Sharing the kinetic energy among the terms of the potential −1/r^(3/2) + r^(3/2)

In the continuum in three dimensions, H = −∇² + V(r) (ħ = 1, mass ½), with V(r) = −1/r^(3/2) + r^(3/2). Bound the lowest level E for ℓ = 0, ℓ = 4 and ℓ = 6 by splitting H into two one-term problems. Errors, in brackets, are relative to the kinetic energy.

Bounds are rounded outwards (lower ones down, upper ones up), and the scaled levels ε are rounded down. Errors come from the printed numbers.

Give each term a share x of T = −∇². The lowest level of a sum is at least the sum of the lowest levels, which by scaling are ε/x³ for −1/r^(3/2) and x^(3/7) ε for r^(3/2). Each ε is the level for coefficients of unit size. It depends on λ, where the centrifugal term is (λ² − ¼)/r². Validated node counts bound ε from below. The best shares make ⟨T⟩ equal in the pieces' own ground states. Next, λ²/r² can have its own shares y, so that a piece's kinetic part is proportional to x(−d²/dr² − 1/(4r²)) + yλ²/r², and its own λ is λ√(y/x). The best y make the pieces agree on ⟨1/r²⟩ too. Moments are uncertified, as is a piece's slack, which is its energy in the true state minus its lowest level. Errors are measured from the middle of the true level's interval.

For ℓ = 0, λ = 0.5, and the true level has 0.9965 < E < 0.9966, ⟨T⟩ ≈ 2.68 and ⟨1/r²⟩ ≈ 5.58. With ε = −0.29863 and 2.70809, equal shares give −2.389 + 2.012, or E ≥ −0.38 (51%), and ⟨T⟩ ≈ 14.3 and 1.72. Shares 0.763 and 0.237 give −0.672 + 1.461, or E ≥ 0.78 (8.1%), with ⟨T⟩ ≈ 2.64 and 2.64, and ⟨1/r²⟩ ≈ 6.37 and 3.65. With both kinds of share:
term | x | y | own λ | ε | level | ⟨1/r²⟩ | share of slack
−1/r^(3/2) | 0.56 | 0.911 | 0.63773 | −0.118981 | −0.6775 | 5.87 | 51%
r^(3/2) | 0.44 | 0.089 | 0.22487 | 2.26061 | 1.5901 | 5.87 | 49%
This sums to E ≥ 0.912 (3.2%), so y removes 61% of the error. The radial function exp(−½r/b) has ⟨H⟩ ≈ 0.25/b² − 0.4431135/b^(3/2) + 5.81586b^(3/2). At b = 0.303 that is 2.7230 − 2.6568 + 0.9700, so E ≤ 1.037 (1.5%). The radial function exp(−½(r/b)^1.1) has ⟨H⟩ ≈ 0.352931/b² − 0.563599/b^(3/2) + 4.26481b^(3/2). At b = 0.368 that is 2.6061 − 2.5246 + 0.9521, so E ≤ 1.034 (1.4%).

For ℓ = 4, λ = 4.5, and the true level has 8.214604 < E < 8.214605, ⟨T⟩ ≈ 3.73 and ⟨1/r²⟩ ≈ 0.153. With ε = −0.00000809249 and 8.45069, equal shares give −0.00006 + 6.279, or E ≥ 6.27 (52%), and ⟨T⟩ ≈ 0.000388 and 5.38. Shares 0.0505 and 0.9495 give −0.0628 + 8.2651, or E ≥ 8.202 (0.34%), with ⟨T⟩ ≈ 3.73 and 3.73, and ⟨1/r²⟩ ≈ 0.171 and 0.152. With both kinds of share:
term | x | y | own λ | ε | level | ⟨1/r²⟩
−1/r^(3/2) | 0.0083 | 0.0562 | 11.710 | −0.0000000342435 | −0.059889 | 0.153
r^(3/2) | 0.9917 | 0.9438 | 4.3900 | 8.30394 | 8.274331 | 0.153
This sums to E ≥ 8.21444 (0.0044%), so y removes 99% of the error. The radial function r⁴ exp(−½(r/b)^1.8) has ⟨H⟩ ≈ 4.01628744/b² − 0.253249/b^(3/2) + 4.469484b^(3/2). At b = 1.04 that is 3.713284 − 0.238780 + 4.740317, so E ≤ 8.21483 (0.0060%).

For ℓ = 6, λ = 6.5, and the true level has 10.8793131 < E < 10.8793132, ⟨T⟩ ≈ 4.81 and ⟨1/r²⟩ ≈ 0.0997. With ε = −0.00000101928 and 11.0528, equal shares give −8×10⁻⁶ + 8.212, or E ≥ 8.21 (55%), and ⟨T⟩ ≈ 0.0000489 and 7.04. Shares 0.0282 and 0.9718 give −0.04545 + 10.91813, or E ≥ 10.8726 (0.14%), with ⟨T⟩ ≈ 4.84 and 4.81, and ⟨1/r²⟩ ≈ 0.109 and 0.0996. With both kinds of share:
term | x | y | own λ | ε | level | ⟨1/r²⟩
−1/r^(3/2) | 0.0043 | 0.0305 | 17.311 | −0.00000000347191 | −0.0436680 | 0.0996
r^(3/2) | 0.9957 | 0.9695 | 6.4139 | 10.9431 | 10.9229086 | 0.0997
This sums to E ≥ 10.879240 (0.0015%), so y removes 99% of the error. The radial function r⁶ exp(−½(r/b)^1.9) has ⟨H⟩ ≈ 6.371052/b² − 0.215133/b^(3/2) + 5.057207b^(3/2). At b = 1.15 that is 4.817431 − 0.174446 + 6.236738, so E ≤ 10.87973 (0.0087%).